Ising model on the triangular lattice, with J₁, J₂, J₃, J₆ and h

The infinite triangular lattice consists of the integer points (x, y), with metric R² = x² + xy + y². Each site has a spin σ = ±1, and H = Σ J σᵢσⱼ − Σ h σᵢ, counting each pair once, with couplings labelled by symmetry class.

class | R² | example | pairs per site
1 | 1 | (0,0) to (1,0) | 3
2 | 3 | (0,0) to (1,1) | 3
3 | 4 | (0,0) to (2,0) | 3
6 | 12 | (0,0) to (2,2) | 3

Bound the ground-state energy per site, E₀, for (J₁, J₂, J₃, J₆, h) = (3, 1, −1, 1, 17), (3, 1, −1, 1, 4), (3, 1, 1, 1, 33) and (5, −3, −2, 1, 16).

With spatial averages M = ⟨σ⟩ and C = ⟨σᵢσⱼ⟩, the energy per site is E = 3J₁C₁ + 3J₂C₂ + 3J₃C₃ + 3J₆C₆ − hM. An inequality that holds in every state of a small cluster can be averaged over all the cluster's symmetry images. That makes it a linear constraint on these moments in any configuration, periodic or not. Below, a, b, c, … are the values on a cluster's sites, in order, and brackets give the classes of their pairs. Each step adds a constraint that the last optimum violates, and minimizes E again. The steps were picked from a wider search, with the final certificate known.

For (3, 1, −1, 1, 17), E = −17M + 9C₁ + 3C₂ − 3C₃ + 3C₆. Term by term, E ≥ −35 at the moments (M, C₁, C₂, C₃, C₆) = (1, −1, −1, 1, −1).
On the pair a (0,0), b (1,0) [in class 1], L₁ = ⟨(1−a)(1−b)⟩ = 1 − 2M + C₁ ≥ 0. It was −2 at the last optimum; now linear programming gives E ≥ −18 at (0, −1, −1, 1, −1).
On the triangle a (−2,0), b (0,0), c (0,2) [ab, bc in class 3; ac in 6], ⟨(a−b+c)²⟩ = 3 − 4C₃ + 2C₆ ≥ 1, as the sum is odd, so L₂ = 1 − 2C₃ + C₆ ≥ 0. It was −2; now E ≥ −15 at (0, −1, −1, 0, −1).
On (2,0), (0,1), (1,2) [all pairs in class 2], (a+b+c)² ≥ 1 gives L₃ = 1 + 3C₂ ≥ 0. It was −2; now E ≥ −13 at (0, −1, −1/3, 0, −1).
On (2,−2), (−2,0), (0,2) [all pairs in class 6], (a+b+c)² ≥ 1 gives L₄ = 1 + 3C₆ ≥ 0. It was −2; now E ≥ −12 at (0, −1, −1/3, 1/3, −1/3).
On (0,0), (1,0), (0,1) [all pairs in class 1], (a+b+c)² ≥ 1 gives L₅ = 1 + 3C₁ ≥ 0. It was −2; now E ≥ −35/3 at (1/3, −1/3, −1/3, 1/3, −1/3).
On the centred triangle a (2,−2), b (−2,0), c (0,0), d (0,2) [ac, bc, cd in 3; ab, ad, bd in 6], ⟨(a+b−c+d−1)²⟩ = 5 − 4M − 6C₃ + 6C₆ ≥ 1, so L₆ = 2 − 2M − 3C₃ + 3C₆ ≥ 0. It was −2/3; now E ≥ −11 at (1/3, −1/3, −1/3, 5/9, 1/9).
On a (0,0), b (1,0), c (2,0), d (0,1), e (1,1) [ab, ad, bc, bd, be, ce, de in 1; ae, cd in 2; ac in 3], ⟨(a+b+c+d+e−2)²⟩ = 9 − 20M + 14C₁ + 4C₂ + 2C₃ ≥ 1, so L₇ = 4 − 10M + 7C₁ + 2C₂ + C₃ ≥ 0. It was −16/9; now E ≥ −69/7 at (5/7, 3/7, −1/3, 17/21, 13/21).
On a (1,−1), b (0,0), c (1,0), d (2,0), e (0,1), f (1,1) [ab, ac, bc, be, cd, ce, cf, df, ef in 1; ad, ae, bf, de in 2; af, bd in 3], ⟨(a+b+c+d+e+f−3)²⟩ = 15 − 36M + 18C₁ + 8C₂ + 4C₃ ≥ 1, so L₈ = 7 − 18M + 9C₁ + 4C₂ + 2C₃ ≥ 0. It was −12/7; now E ≥ −9 at (1/2, 0, 1/6, 2/3, 1/3).
The certificate is E + 9 = L₁ + (3/2)L₂ + (1/2)L₆ + (1/2)L₇ + (1/2)L₈, in which no term is negative. From above, a search of periodic cells suggests σ = −1 only where 3x − y ≡ 0, 2 mod 8 (8-site cell). Per cell 12 of 24, 10 of 24, 4 of 24 and 8 of 24 pairs are antiparallel, which matches the optimum, so E₀ = −9.
Relative to the ordering energy (a uniformly random configuration’s energy minus this one’s), 9, the gap went 289%, 100%, 67%, 44%, 33%, 30%, 22%, 9.5%, 0, and dropping one constraint reopens it to 4.5% (L₁), 5.6% (L₂), 5.6% (L₆), 3.7% (L₇) or 9.5% (L₈). The simpler choice of σ = −1 only at (0,0), with periods (2,0), (0,2) (4-site 2×2 cell) has moments (1/2, 0, 0, 1, 1), so the certificate's nonzero term is L₆ = 1, and it lies (1/2)·1 = 1/2 above the lower bound.

For (3, 1, −1, 1, 4), E = −4M + 9C₁ + 3C₂ − 3C₃ + 3C₆. With L₁ to L₈, E ≥ −44/7 at (1/7, −1/3, −1/3, 3/7, −1/7).
On the rhombus a (0,0), b (1,0), c (0,1), d (1,1) [ab, ac, bc, bd, cd in 1; ad in 2], ⟨(a+b+c+d−1)²⟩ = 5 − 8M + 10C₁ + 2C₂ ≥ 1, so L₉ = 2 − 4M + 5C₁ + C₂ ≥ 0. It was −4/7; now E ≥ −6 at (0, −1/3, −1/3, 1/3, −1/3).
On the centred hexagon a (1,0), b (2,0), c (0,1), d (1,1), e (2,1), f (0,2), g (1,2) [ab, ac, ad, bd, be, cd, cf, de, df, dg, eg, fg in 1; ae, af, bc, bg, cg, ef in 2; ag, bf, ce in 3], ⟨(a+b+c+2d+e+f+g−1)²⟩ = 11 − 16M + 36C₁ + 12C₂ + 6C₃ ≥ 1, so L₁₀ = 5 − 8M + 18C₁ + 6C₂ + 3C₃ ≥ 0. It was −2; now E ≥ −5 at (0, −1/3, 0, 1/3, −1/3).
The certificate is E + 5 = (9/4)L₂ + (1/4)L₄ + (1/2)L₁₀. Take σ = −1 only where 3x − y ≡ 0, 1, 3, 6 mod 8 (8-site cell). Per cell 16 of 24, 12 of 24, 8 of 24 and 16 of 24 pairs are antiparallel, which matches the optimum, so E₀ = −5.
Relative to the ordering energy, 5, the gap went 26%, 20%, 0, and dropping one constraint reopens it to 20% (L₂), 6.7% (L₄) or 20% (L₁₀). For general couplings the multipliers are (15J₂ − 6J₃ − 3h)/4 on L₂, (3J₂ + 2J₃ + 4J₆ − h)/4 on L₄, J₁ − 3J₂ on L₅, (h − 4J₂)/2 on L₆ and J₂/2 on L₁₀. Varying h alone, the proof holds for 4 ≤ h ≤ 5. Above 5 the structure is beaten by σ = −1 only where 4x − y ≡ 0, 1, 3, 8 mod 10 (10-site cell), with moments (1/5, −1/5, −1/5, 7/15, −1/15).

For (3, 1, 1, 1, 33), E = −33M + 9C₁ + 3C₂ + 3C₃ + 3C₆. With L₁ to L₁₀, E ≥ −25 at (1, 1, 1, −1, −1/3).
On (0,0), (2,2) [in class 6], L₁₁ = ⟨(1−a)(1−b)⟩ = 1 − 2M + C₆ ≥ 0. It was −4/3; now E ≥ −21 at (1, 1, 1, −1, 1).
On (0,0), (2,0) [in class 3], L₁₂ = ⟨(1−a)(1−b)⟩ = 1 − 2M + C₃ ≥ 0. It was −2; now E ≥ −18 at (1, 1, 0, 1, 1).
On (0,0), (1,1) [in class 2], L₁₃ = ⟨(1−a)(1−b)⟩ = 1 − 2M + C₂ ≥ 0. It was −1; now E ≥ −16 at (2/3, 1/3, 1/3, 1/3, 1/3).
On the sites of L₁₀, ⟨(a+b+c+d+e+f+g−4)²⟩ = 23 − 56M + 24C₁ + 12C₂ + 6C₃ ≥ 1, so L₁₄ = 11 − 28M + 12C₁ + 6C₂ + 3C₃ ≥ 0. It was −2/3; now E ≥ −111/7 at (5/7, 3/7, 3/7, 3/7, 3/7).
The certificate is E + 111/7 = (45/7)L₁ + 3L₁₁ + (33/14)L₁₂ + (12/7)L₁₃ + (3/14)L₁₄. Take σ = −1 only where 2x − y ≡ 0 mod 7 (7-site √7×√7 cell). Per cell 6 of 21, 6 of 21, 6 of 21 and 6 of 21 pairs are antiparallel, which matches the optimum, so E₀ = −111/7.
Relative to the ordering energy, 111/7, the gap went 58%, 32%, 14%, 0.90%, 0, and dropping one constraint reopens it to 14% (L₁), 3.6% (L₁₁), 20% (L₁₂), 7.2% (L₁₃) or 0.90% (L₁₄). For general couplings the multipliers are (6h − 15J₁ − 36J₂ − 36J₃ − 36J₆)/7 on L₁, 3J₆ on L₁₁, (24J₃ + 3h − 18J₁ − 18J₂ − 18J₆)/14 on L₁₂, (3J₂ + 3h − 18J₁ − 18J₃ − 18J₆)/7 on L₁₃ and (6J₁ + 6J₂ + 6J₃ + 6J₆ − h)/14 on L₁₄. Varying h alone, the proof holds for 29 ≤ h ≤ 36. Above 36 the structure is beaten by σ = +1 everywhere, with moments (1, 1, 1, 1, 1).

For (5, −3, −2, 1, 16), E = −16M + 15C₁ − 9C₂ − 6C₃ + 3C₆. With L₁ to L₁₄, E ≥ −67/3 at (1/3, −1/3, 1, 1, 1).
On (0,0), (2,0), (0,1) [ac in 1; bc in 2; ab in 3], (a−b+c)² ≥ 1 gives L₁₅ = 1 + C₁ − C₂ − C₃ ≥ 0. It was −4/3; now E ≥ −55/3 at (1/3, −1/3, 1, −1/3, −1/3).
On (0,0), (1,1), (2,2) [ab, bc in 2; ac in 6], (a−b+c)² ≥ 1 gives L₁₆ = 1 − 2C₂ + C₆ ≥ 0. It was −4/3; now E ≥ −487/31 at (13/31, −5/31, 15/31, 11/31, −1/31).
On a (0,0), b (2,0), c (1,1), d (0,2), e (2,2) [bc, cd in 1; ac, ce in 2; ab, ad, bd, be, de in 3; ae in 6], ⟨(b+2c+d−a−e−1)²⟩ = 9 − 4M + 8C₁ − 8C₂ − 6C₃ + 2C₆ ≥ 1, so L₁₇ = 4 − 2M + 4C₁ − 4C₂ − 3C₃ + C₆ ≥ 0. It was −16/31; now E ≥ −161/11 at (5/11, −1/11, 5/11, 3/11, −1/11).
On a (3,−2), b (1,−1), c (−1,0), d (0,0), e (2,0), f (0,1), g (1,2), add these lines, whose means follow the arrows:
  e − d − 2(a + c + g) → −6M
  bd + df → 2C₁
  −(ab + ae + bc + be + cf + ef + eg + fg) → −8C₂
  −de → −C₃
  2(ac + ag + cg) → 6C₆
Over 2⁷ states the least sum is −7, so L₁₈ = 7 − 6M + 2C₁ − 8C₂ − C₃ + 6C₆ ≥ 0. It was −4/11; now E ≥ −73/5 at (11/25, −3/25, 13/25, 1/5, 1/25).
The certificate is E + 73/5 = (18/5)L₁ + (2/5)L₇ + (3/10)L₁₆ + (21/10)L₁₇ + (1/10)L₁₈. Take σ = −1 only at (−1,−1), (2,−1), (0,0), (1,1), (3,1), (−1,2), (1,3), with periods (5,0), (0,5) (25-site 5×5 cell). Per cell 42 of 75, 18 of 75, 30 of 75 and 36 of 75 pairs are antiparallel, which matches the optimum, so E₀ = −73/5.
Relative to the ordering energy, 73/5, the gap went 53%, 26%, 7.6%, 0.25%, 0, and dropping one constraint reopens it to 3.0% (L₁), 0.46% (L₇), 0.63% (L₁₆), 6.8% (L₁₇) or 0.25% (L₁₈). As C₂ = 13/25 − (28/25)L₁ + (3/25)L₇ − (53/50)L₁₆ − (1/50)L₁₇ + (9/50)L₁₈, any configuration within ε of E₀ has 13/25 − (53/15)ε ≤ C₂ ≤ 13/25 + (9/5)ε.

The searches whose results were kept took 0.9 s.